A ring of 25 squares around 1/6 of a flux quantum

· · · A · · ·
· · B C D E ·
· · F G H I ·
· J K ○ L M ·
N O P Q R S T
U V W X Y · ·

A flux f = 1/6 threads the hole ○, and the lettered unit squares are field-free, with Neumann walls. Bound the lowest eigenvalue λ₁ of the continuum magnetic Laplacian.

Bounds, including those on the difference between two levels, are rounded outwards (lower ones down, upper ones up). Gaps and that difference come from the printed bounds.

For an upper bound, let ψ have constant modulus, and let its phase change only across the strips from the hole to the outside: JK, LM and QX of length 2; ACG of length 3. They add like resistors, to Σ1/length = 11/6, so λ₁ ≤ (π/3)²/(25×11/6) ≤ 0.0240.

From below, split ψ into its means on the squares and a remainder, which costs at least π². That gives 1/λ₁ ≤ 1/a + 1/π², where a is the lowest level of the squares' graph Laplacian, with the phase π/3 on PQ and WX. Less 0.00787, that matrix has these Gaussian pivots:

square | neighbours | diagonal | pivot
A | C | 0.99213 | 0.992
B | C F | 1.99213 | 1.992
C | A B D G | 3.99213 | 2.482
D | C E H | 2.99213 | 2.589
E | D I | 1.99213 | 1.606
F | B G K | 2.99213 | 2.369
G | C F H | 2.99213 | 1.861
H | D G I L | 3.99213 | 2.678
I | E H M | 2.99213 | 1.706
J | K O | 1.99213 | 1.992
K | F J P | 2.99213 | 1.827
L | H M R | 2.99213 | 2.449
M | I L S | 2.99213 | 1.696
N | O U | 1.99213 | 1.992
O | J N P V | 3.99213 | 2.846
P | K O Q W | 3.99213 | 2.848
Q | P R X | 2.99213 | 2.641
R | L Q S Y | 3.99213 | 3.016
S | M R T | 2.99213 | 1.814
T | S | 0.99213 | 0.441
U | N V | 1.99213 | 1.379
V | O U W | 2.99213 | 1.471
W | P V X | 2.99213 | 1.455
X | Q W Y | 2.99213 | 1.386
Y | R X | 1.99213 | 0.00025

All 25 are positive, so a > 0.00787 and λ₁ ≥ 0.00786. On Crouzeix–Raviart triangles of diameter h:

h | edges | Liu's bound | linear Ritz | gap/Ritz | time
1 | 165 | 0.0085 | 0.0111 | 23% | 20 ms
1/2 | 630 | 0.00921 | 0.01021 | 9.8% | 40 ms
1/4 | 2460 | 0.00949 | 0.00990 | 4.1% | 60 ms
1/8 | 9720 | 0.00961 | 0.00978 | 1.7% | 0.3 s

Given Liu's bound on a higher level, Lehmann–Goerisch with quartic elements encloses two.

f | graph bound | given | λ₁ | λ₂ | strips' bound
1/12 | 0.00197 | λ₃ ≥ 0.35 | 0.002441 to 0.002442 | 0.2019 to 0.2020 | π²/1650 ≤ 0.00599
1/6 | 0.00786 | λ₃ ≥ 0.361 | 0.009693 to 0.009695 | 0.1841 to 0.1842 | 2π²/825 ≤ 0.0240
1/4 | 0.0174 | λ₃ ≥ 0.374 | 0.02153 to 0.02154 | 0.1601 to 0.1603 | 3π²/550 ≤ 0.0539
1/3 | 0.0304 | λ₃ ≥ 0.385 | 0.03758 to 0.03759 | 0.1338 to 0.1339 | 8π²/825 ≤ 0.0958
5/12 | 0.0460 | λ₃ ≥ 0.392 | 0.05712 to 0.05713 | 0.1076 to 0.1077 | π²/66 ≤ 0.150
1/2 | 0.0586 | λ₃ ≥ 0.395 | 0.07438 to 0.07439 | 0.08802 to 0.08803 | 6π²/275 ≤ 0.216

At f = 1/2 they avoid crossing by 0.0136 to 0.0137, and the lower quartic state has these probabilities, in percent and uncertified:

  ·   ·   · 1.2   ·   ·   ·
  ·   · 0.4 1.0 2.2 3.2   ·
  ·   · 0.1 0.8 2.7 3.8   ·
  · 3.0 1.8   ○ 4.4 5.1   ·
5.7 4.8 4.5 5.4 5.9 6.3 7.0
6.2 5.9 5.9 6.2 6.5   ·   ·